Entropy of the five-colouring problem on the square–octagon lattice

The infinite square–octagon lattice has sites A, B, C and D in each cell (x,y). The bonds are A–B, A–C, A–D(0,−1), B–C(−1,0), B–D, C–D and their translates, where a bare letter means cell 0. Each site has one of the colours a, b, c, d, e, and δᵢⱼ is 1 for equal colours and 0 otherwise. The Boltzmann weight has a factor (1 − δᵢⱼ) for each bond. Z sums these weights on a box of N sites with free boundaries. Bound p = lim (ln Z)/N, the entropy per site.

Bounds are rounded outwards (lower ones down, upper ones up). Gaps and percentages come from the printed numbers.

Label sublattices by x + y mod 2, and give the states a, b, c, d, e independent probabilities (0, 1/2, 0, 0, 1/2) on A₀, B₁, C₁ and D₀; (1/3, 0, 1/3, 1/3, 0) on A₁, B₀, C₀ and D₁, which breaks no exclusion. No state has an entropy above p, so p ≥ 0.8958.

Order the sites by y, then x, then letter, and write the weight as a product of one factor W per site, which depends on that site and on a few earlier ones, its shield. Summing over the last site turns its W into a number R(shield), and so on backwards, so each site multiplies Z by between min R and max R. Moving a positive factor from some sites in one W to their translates in another leaves p unchanged, and can make R more even. Each site is numbered 0, and its shield 1, 2, … is the first k of its list, but always includes those before the semicolon, with which it interacts.
A: D(0,−1); C(−1,0), D(1,−1), D(−1,0), D(2,−1), D(3,−1), D(−2,0)
B: A, C(−1,0); D(1,−1), D(−1,0), D(2,−1), D(−2,0), D(3,−1)
C: A; B, D(1,−1), D(2,−1), D(−1,0), D(3,−1), D(−2,0)
D: C, B; D(−1,0), D(−2,0), D(1,−1), D(2,−1), D(−3,0)
Shield states are listed up to permuting the colours. States that break an exclusion within the shield cannot occur, and are left out.

With nothing moved, only the sites that interact with site 0 matter.
A: W = (1 − δ₀₁), and R = 4 always.
B: W = (1 − δ₀₁)(1 − δ₀₂), so R(aa) = 4, R(ab) = 3.
C: W = (1 − δ₀₁), and R = 4 always.
D: W = (1 − δ₀₁)(1 − δ₀₂), so R(aa) = 4, R(ab) = 3.
Hence 4 × 3 × 4 × 3 ≤ e^(4p) ≤ 4 × 4 × 4 × 4, and 1.242 ≤ p ≤ 1.387.

At k = 2, move factors from 1,2 of B to 0,2 of A and 1,2 of D to 0,2 of C.
A: W = (1 − δ₀₁) · (4/3)^δ₀₂, so R(aa) = 4, R(ab) = 4/3 + 3 = 13/3.
B: W = (1 − δ₀₁)(1 − δ₀₂) · (3/4)^δ₁₂, and R = 4×3/4 = 3 always.
C: With the exclusion already obeyed on 1–2, W = (1 − δ₀₁) · (4/3)^δ₀₂, and R = 4/3 + 3 = 13/3 always.
D: W = (1 − δ₀₁)(1 − δ₀₂) · (3/4)^δ₁₂, and R = 4×3/4 = 3 always.
Hence 4 × 3 × 13/3 × 3 ≤ e^(4p) ≤ 13/3 × 3 × 13/3 × 3, and 1.262 ≤ p ≤ 1.283.

At k = 3, move factors from 1,2 of A to 3,0 of C; 1,2 of B to 0,2 of A; 1,3 of C to 0,3 of A and 1,2 of D to 0,2 of C.
A: W = (1 − δ₀₁) · (13/12)^δ₁₂ · (4/3)^δ₀₂ · (56/55)^δ₀₃, so R(aaa) = R(aba) = 4×13/12 = 13/3, R(aab) = 182/165 + 3×13/12 = 2873/660, R(abb) = 224/165 + 3 = 719/165, R(abc) = 4/3 + 56/55 + 2 = 718/165.
B: W = (1 − δ₀₁)(1 − δ₀₂) · (3/4)^δ₁₂, and R = 4×3/4 = 3 always.
C: With the exclusion already obeyed on 1–2, W = (1 − δ₀₁) · (12/13)^δ₀₃ · (55/56)^δ₁₃ · (4/3)^δ₀₂, so R(aba) = 55/42 + 3×55/56 = 715/168, R(abb) = 16/13 + 3 = 55/13, R(abc) = 4/3 + 12/13 + 2 = 166/39.
D: W = (1 − δ₀₁)(1 − δ₀₂) · (3/4)^δ₁₂, and R = 4×3/4 = 3 always.
Hence 13/3 × 3 × 55/13 × 3 ≤ e^(4p) ≤ 719/165 × 3 × 166/39 × 3, and 1.2764 ≤ p ≤ 1.2794.

Next, arbitrary moved factors are optimized for each side separately, the lower one by a local search. The upper bound is then the Markov entropy decomposition, which replaces the entropy per site by that of a site given its shield. Gaps are relative to Δ ≈ 1.28, the midpoint of the best bounds.
k | shield states | p ≥ | p ≤ | gap/Δ | time
1 | 6 | 1.242 | 1.387 | 11% | 0.07 s
2 | 7 | 1.262 | 1.283 | 1.6% | 0.09 s
3 | 18 | 1.27834 | 1.27929 | 0.074% | 0.1 s
4 | 45 | 1.27842 | 1.27891 | 0.038% | 0.1 s
5 | 163 | 1.278588 | 1.278624 | 0.0028% | 0.2 s
6 | 652 | 1.278604 | 1.278620 | 0.0013% | 0.5 s
7 | 2,814 | 1.2786135 | 1.2786149 | 0.00011% | 8 s

The Bethe approximation, 1.2747, lies 0.31% of Δ below the best lower bound. At k = 5, the upper bound is 1.387 with nothing moved, no better with one-site factors, 1.278722 with pairs, 1.278625 with triples and 1.278624 with four-site factors, as with all factors.